Bounds along a uniform stretch of Li₂H⁵⁺ (line)

Two electrons move in the continuum around fixed nuclei: Li(1), Li(2) and H lie on a line in that order, with spacing R. In atomic units Ĥ = h₁ + h₂ + 1/r₁₂ + 13.5/R, with h = −∇²/2 − 3/r_Li(1) − 3/r_Li(2) − 1/r_H, and the last term of Ĥ is the Coulomb energy among the centres. The point group is C∞v, of whose rotations about the z axis only multiples of 45° are used to sort the states. Enclose the lowest singlet and triplet at R = 0.6, 1 and 2, and the two-electron levels between those sizes.

Bounds are rounded outwards (lower ones down, upper ones up), with a²L rounded down and the tangents' coefficients up. Gaps come from the printed numbers.

Certified lower bounds on the lowest few levels of h are:

R | 1σ | 2σ | 3σ | 1π
0.6 | −11.616 | −7.273 | −4.258 | −4.843
1 | −8.948 | −7.087 | −3.874 | −4.101
2 | −6.538 | −6.236 | −3.195 | −3.016

The electrons' repulsion is positive, so filling those levels gives a lower bound, called bare. Bazley's bound restores part of the repulsion, by the Cauchy–Schwarz inequality 1/r₁₂ ≥ (Q r₁₂ Q)⁻¹ on a set Q of orbital pairs. Correlated Gaussians give the upper bound. If that lies below Bazley's bound ρ on the next level of the same symmetry (or a later one, if several are treated together), their residual, weighted by the inverse kinetic energy, gives a third lower bound (Temple and Lehmann). The lowest singlet has no node and so is totally symmetric, while for other spins the lower bounds are taken over every symmetry and Gaussians are tried in the likeliest. The leading configurations' weights are uncertified. These first tables omit the Coulomb energy among the centres, and give in brackets the gap to the upper bound as a share of the trial function's mean electron repulsion W.

R | lowest singlet found | W | bare | Bazley | ρ | best enclosure
0.6 | ¹Σ⁺ (1σ)² 99% | 1.885 | −23.232 | −21.374 (6.9%) | −17.124 | [−21.2442667, −21.2442393] (0.0015%)
1 | ¹Σ⁺ (1σ)² 97% | 1.365 | −17.896 | −16.488 (6.2%) | −14.391 | [−16.4028864, −16.4028327] (0.0039%)
2 | ¹Σ⁺ 1σ 2σ 57%, (1σ)² 31% | 0.540 | −13.076 | −12.296 (1.9%) | −11.412 | [−12.2855889, −12.2855351] (0.010%)

R | lowest triplet found | W | bare | Bazley | ρ | best enclosure
0.6 | ³Σ⁺ 1σ 2σ over 99% | 1.181 | −18.889 | −17.704 (2.2%) | −15.034 | [−17.6779468, −17.6778531] (0.0079%)
1 | ³Σ⁺ 1σ 2σ over 99% | 0.924 | −16.035 | −15.109 (2.5%) | −12.106 | [−15.0861986, −15.0861532] (0.0049%)
2 | ³Σ⁺ 1σ 2σ over 99% | 0.510 | −12.774 | −12.262 (1.3%) | −9.051 | [−12.25518697, −12.25517952] (0.0015%)

R | triplet − singlet with Bazley's bounds | with the best
0.6 | [3.5402393, 3.6961469] | [3.5662925, 3.5664136]
1 | [1.2938327, 1.4018468] | [1.3166341, 1.3167332]
2 | [0.0235351, 0.04082048] | [0.03034813, 0.03040938]

Scaling lengths by R turns R²Ĥ into a kinetic energy plus R times a fixed potential, so for the total energy R²E is concave. At each size a, adding the centres' unrounded energy gives totals L ≤ E ≤ U. Chords of a²L bound R²E from below, and the trial function, of kinetic energy T, gives the tangent a²T + a(U − T)R from above. U is raised by 0.0001, which covers the rounding of T for R ≥ a/2.

a | singlet [L, U] | T | a²L | tangent | halfway to the next size
0.6 | [1.2557, 1.2559] | 10.7877 | 0.4520 | 3.8836 − 5.7190R | E(0.8) ∈ [−1.92, −1.09]
1 | [−2.9029, −2.9027] | 8.1194 | −2.9029 | 8.1194 − 11.0221R | E(1.5) ∈ [−5.6, −3.7]
2 | [−5.5356, −5.5354] | 8.7665 | −22.1424 | 35.0660 − 28.6038R | —

a | triplet [L, U] | T | a²L | tangent | halfway to the next size
0.6 | [4.8220, 4.8223] | 12.3324 | 1.7359 | 4.4397 − 4.5060R | E(0.8) ∈ [0.1, 1.3]
1 | [−1.5862, −1.5860] | 10.3411 | −1.5862 | 10.3411 − 11.9271R | E(1.5) ∈ [−5.3, −3.3]
2 | [−5.5052, −5.5050] | 9.0257 | −22.0208 | 36.1028 − 29.0614R | —